24 free fermions in a floor plan of eleven rectangles

A · B ·
C D E ·
F G H I
J K · ·

The lettered columns are 1, 2, 2 and 2 wide, and the rows, from the top, 1, 1, 3 and 2 high. Spinless fermions fill the lowest 24 levels λₙ of the continuum −∇² in their union, which has hard walls. Bound each level and the total energy. Do these levels obey Pólya's conjecture?

Bounds are rounded outwards (lower ones down, upper ones up), and the levels' ratios to Pólya's bound are rounded down. Gaps and percentages come from the printed bounds.

With area 35, the Li–Yau bound on the sum is 2π×24²/35 ≥ 103.4. Cutting the region into rectangles, and freeing each side that isn't entirely wall, lowers every level. A rectangle's levels are π² times the sum of (half-waves/length)² along x and y:

piece | size | hard on | levels/π²
A | 1×1 | left, right, top | too high: 1 + (1/2)² = 5/4
BE | 2×2 | right, top | (1/4)² + (1/4)² = 1/8; (1/4)² + (3/4)² = 5/8; (3/4)² + (1/4)² = 5/8; too high: (3/4)² + (3/4)² = 9/8
CDFGJK | 3×6 | left, bottom | (1/6)² + (1/12)² = 5/144; (1/6)² + (1/4)² = 13/144; (1/6)² + (5/12)² = 29/144; (1/2)² + (1/12)² = 37/144; (1/2)² + (1/4)² = 5/16; (1/6)² + (7/12)² = 53/144; (1/2)² + (5/12)² = 61/144; (1/6)² + (3/4)² = 85/144; (1/2)² + (7/12)² = 85/144; (5/6)² + (1/12)² = 101/144; (5/6)² + (1/4)² = 109/144; (1/2)² + (3/4)² = 13/16; too high: (1/6)² + (11/12)² = 125/144
HI | 4×3 | right, bottom | (1/8)² + (1/6)² = 25/576; (3/8)² + (1/6)² = 97/576; (1/8)² + (1/2)² = 17/64; (3/8)² + (1/2)² = 25/64; (5/8)² + (1/6)² = 241/576; (5/8)² + (1/2)² = 41/64; (1/8)² + (5/6)² = 409/576; (7/8)² + (1/6)² = 457/576; (3/8)² + (5/6)² = 481/576; too high: (7/8)² + (1/2)² = 65/64

Hard partitions raise every level:

piece | size | levels/π²
A | 1×1 | too high: 1 + 1 = 2
BE | 2×2 | (1/2)² + (1/2)² = 1/2; (1/2)² + 1 = 5/4; 1 + (1/2)² = 5/4; too high: 1 + 1 = 2
CDFGJK | 3×6 | (1/3)² + (1/6)² = 5/36; (1/3)² + (1/3)² = 2/9; (1/3)² + (1/2)² = 13/36; (2/3)² + (1/6)² = 17/36; (1/3)² + (2/3)² = 5/9; (2/3)² + (1/3)² = 5/9; (2/3)² + (1/2)² = 25/36; (1/3)² + (5/6)² = 29/36; (2/3)² + (2/3)² = 8/9; 1 + (1/6)² = 37/36; (1/3)² + 1 = 10/9; 1 + (1/3)² = 10/9; (2/3)² + (5/6)² = 41/36; 1 + (1/2)² = 5/4; too high: (2/3)² + 1 = 13/9
HI | 4×3 | (1/4)² + (1/3)² = 25/144; (1/2)² + (1/3)² = 13/36; (1/4)² + (2/3)² = 73/144; (3/4)² + (1/3)² = 97/144; (1/2)² + (2/3)² = 25/36; (3/4)² + (2/3)² = 145/144; (1/4)² + 1 = 17/16; 1 + (1/3)² = 10/9; (1/2)² + 1 = 5/4; too high: 1 + (2/3)² = 13/9

Crouzeix–Raviart levels μₙ on triangles of diameter at most h give 1/λₙ ≤ 1/μₙ + (0.1893h)² (Liu). This proves λ₂₈ ≥ 12.5, which lets the Lehmann–Goerisch method turn 27 piecewise polynomial Ritz functions into lower bounds. Level by level, there are four lower bounds and two upper ones:

n | ≥ cut | ≥ enclosing 7×7 box | ≥ Liu | ≥ Lehmann | ≤ Ritz | ≤ partitioned
1 | 0.34 | 0.40 | 0.77 | 0.7797 | 0.7798 | 1.38
2 | 0.42 | 1.00 | 1.44 | 1.4505 | 1.4506 | 1.72
3 | 0.89 | 1.00 | 1.90 | 1.9180 | 1.9181 | 2.20
4 | 1.23 | 1.61 | 2.47 | 2.4910 | 2.4911 | 3.57
5 | 1.66 | 2.01 | 2.74 | 2.7700 | 2.7701 | 3.57
6 | 1.98 | 2.01 | 3.53 | 3.5595 | 3.5596 | 4.67
7 | 2.53 | 2.61 | 3.86 | 3.8977 | 3.8978 | 4.94
8 | 2.62 | 2.61 | 4.50 | 4.5515 | 4.5516 | 5.01
9 | 3.08 | 3.42 | 4.77 | 4.8229 | 4.8230 | 5.49
10 | 3.63 | 3.42 | 5.19 | 5.2421 | 5.2422 | 5.49
11 | 3.85 | 3.62 | 5.52 | 5.5851 | 5.5852 | 6.65
12 | 4.12 | 4.02 | 5.85 | 5.9188 | 5.9189 | 6.86
13 | 4.18 | 4.02 | 6.32 | 6.4137 | 6.4139 | 6.86
14 | 5.82 | 5.03 | 7.08 | 7.1819 | 7.1820 | 7.96
15 | 5.82 | 5.03 | 7.50 | 7.6274 | 7.6275 | 8.78
16 | 6.16 | 5.23 | 7.67 | 7.7872 | 7.7874 | 9.94
17 | 6.16 | 5.23 | 8.07 | 8.2049 | 8.2051 | 10.15
18 | 6.32 | 5.84 | 8.26 | 8.4052 | 8.4055 | 10.49
19 | 6.92 | 5.84 | 9.30 | 9.4837 | 9.4842 | 10.97
20 | 7.00 | 6.44 | 9.79 | 9.9916 | 9.9921 | 10.97
21 | 7.47 | 6.84 | 10.09 | 10.3210 | 10.3217 | 10.97
22 | 7.83 | 6.84 | 10.34 | 10.5404 | 10.5423 | 11.25
23 | 8.01 | 7.45 | 10.44 | 10.6581 | 10.6590 | 12.34
24 | 8.24 | 7.45 | 10.71 | 10.9205 | 10.9239 | 12.34

Below, bracketing sums the cut and partitioned columns, and the finer Liu row and the last row sum theirs. The other rows are separate runs. Rows with a polynomial degree use Lehmann–Goerisch and Ritz, on meshes that are plain or graded towards the re-entrant corners. Liu's totals are compared with the last upper bound.

method | size | total ≥ | total ≤ | gap/upper | time
bracketing | 4 and 4 pieces | 106 | 175 | 39% | –
Liu, h = 0.75 | 584 edges | 121.9 | – | 19% | 0.1 s
Liu, h = 0.19 | 9680 edges | 148.1 | – | 1.6% | 2.3 s
degree 2 | 177 functions | no bound, as Ritz value 27 is 13.54 | 159.1 | – | 20 ms
degree 3 | 418 functions | 144.2 | 151.5 | 4.8% | 70 ms
degree 3, graded | 826 functions | 146.6 | 151.2 | 3.0% | 0.1 s
degree 5, graded | 3526 functions | 150.522 | 150.533 | 0.0073% | 0.4 s

Pólya's λₙ ≥ 4πn/35 holds for all 24: in order, the levels are at least 2.17, 2.01, 1.78, 1.73, 1.54, 1.65, 1.55, 1.58, 1.49, 1.46, 1.41, 1.37, 1.37, 1.42, 1.41, 1.35, 1.34, 1.30, 1.39, 1.39, 1.36, 1.33, 1.29, 1.26 times as high. Summed, it would give 107.7, or 72% of the last upper bound.